Two electrons on a ring with two barriers

Two electrons (ħ = m = 1) move in the continuum on a ring of circumference 8, with −4 ≤ x ≤ 4, in the potential v(x) = 2χ[−2.25, −1.75] + χ[1.75, 2.25], where χ is 1 on its interval and 0 elsewhere. They have the softened Coulomb repulsion w(r) = 1/√(r² + 0.25) along the chord r = (8/π)|sin(πΔx/8)|. E is the lowest singlet without flux. What does a flux Φ of half a quantum do?

Bounds, including those on w and one-electron levels, are rounded outwards (lower ones down, upper ones up). Tabulated gaps come from the printed numbers.

The lowest one-electron levels are:
Φ | orbital | free wavenumber | energy to first order in v | certified at least
0 | 1 | 0 | 0 + 0.187 | 0.125
0 | 2, 3 | ±(1/4)π | 0.308 + 0.188 ± 0.183 | 0.312, 0.606
0 | 4, 5 | ±(1/2)π | 1.234 + 0.188 ± 0.169 | 1.251, 1.584
½ | 1, 2 | ±(1/8)π | 0.077 + 0.187 ± 0.062 | 0.169, 0.217
Dropping w gives E ≥ 2 × 0.125 = 0.250, and w ≥ w(8/π) ≥ 0.385 raises that to 0.635.

A preliminary trial state gives E ≤ 0.82. Bazley's inequality w ≥ P[P(w + c)⁻¹P]⁻¹P − c holds for any projection P and shift c > 0. If P keeps the orbital products with energy under the cutoff 0.82 + c, all others stay at or above 0.82, and a finite matrix gives the bound. For the orbitals (1,1) alone, ⟨w⟩ ≈ 0.769 would become 1/0.7371 − 0.7 ≈ 0.657 at c = 0.7. The cutoff 1.52 keeps seven singlets and gives 0.816. The best trial state's main configurations in the first eight orbitals have these uncertified weights.
orbitals | energy | in that matrix's lowest state | in the best trial state
(1,1) | 2 × 0.125 = 0.250 | 0.7862 | 0.7803
(2,2) | 2 × 0.312 = 0.624 | 0.1939 | 0.1983
(3,3) | 2 × 0.606 = 1.212 | 0.0140 | 0.0148
(1,3) | 0.125 + 0.606 = 0.731 | 0.0059 | 0.0060
(1,5) | 0.125 + 1.584 = 1.709 | left out | 0.0002
all others | – | under 0.0005 | 0.0004

Rayleigh–Ritz gives upper bounds, and gaps are relative to w's effect, 0.567.
c | cutoff | states | lower | upper | gap | time
0.7 | 1.52 | 7 | 0.8163 | 0.8186 | 0.41% | 20 ms
3 | 3.82 | 21 | 0.81717 | 0.81744 | 0.048% | 20 ms
10 | 10.82 | 56 | 0.817272 | 0.817316 | 0.0078% | 20 ms
30 | 30.82 | 160 | 0.817277 | 0.817309 | 0.0056% | 40 ms
So 0.817277 ≤ E ≤ 0.817309. Even without w, the enclosures of the orbital energies would leave a gap of 3.5×10⁻⁵. The trial state has ⟨w⟩ ≈ 0.474 and largest natural occupations 1.572, 0.397, 0.031, under 0.001.

The same method encloses the other states.
state | bound without w | main orbitals and weight | lower | upper | minus E
lowest triplet at Φ = 0 | 0.437 | (1,2), 99% | 0.882399 | 0.882418 | [0.065090, 0.065141]
lowest singlet at Φ = ½ | 0.338 | (1,1), 55% | 0.868656 | 0.868677 | [0.051347, 0.051400]
lowest triplet at Φ = ½ | 0.386 | (1,2), 99% | 0.838874 | 0.838904 | [0.021565, 0.021627]
The flux raises the ground state by between 0.021565 and 0.021627. The ground state is a singlet at Φ = 0 and a triplet at Φ = ½.

Other repulsions give:
w | ground state at Φ = 0 | at Φ = ½ | shift
0.1/√(r² + 0.25) | singlet [0.32358, 0.32362] | singlet [0.41357, 0.41360] | [0.08995, 0.09002]
0.25/√(r² + 0.25) | singlet [0.42257, 0.42261] | triplet [0.50228, 0.50232] | [0.07967, 0.07975]
0.5/√(r² + 0.25) | singlet [0.56676, 0.56681] | triplet [0.61552, 0.61556] | [0.04871, 0.04880]
1.5/√(r² + 0.25) | singlet [1.04782, 1.04786] | triplet [1.05894, 1.05898] | [0.01108, 0.01116]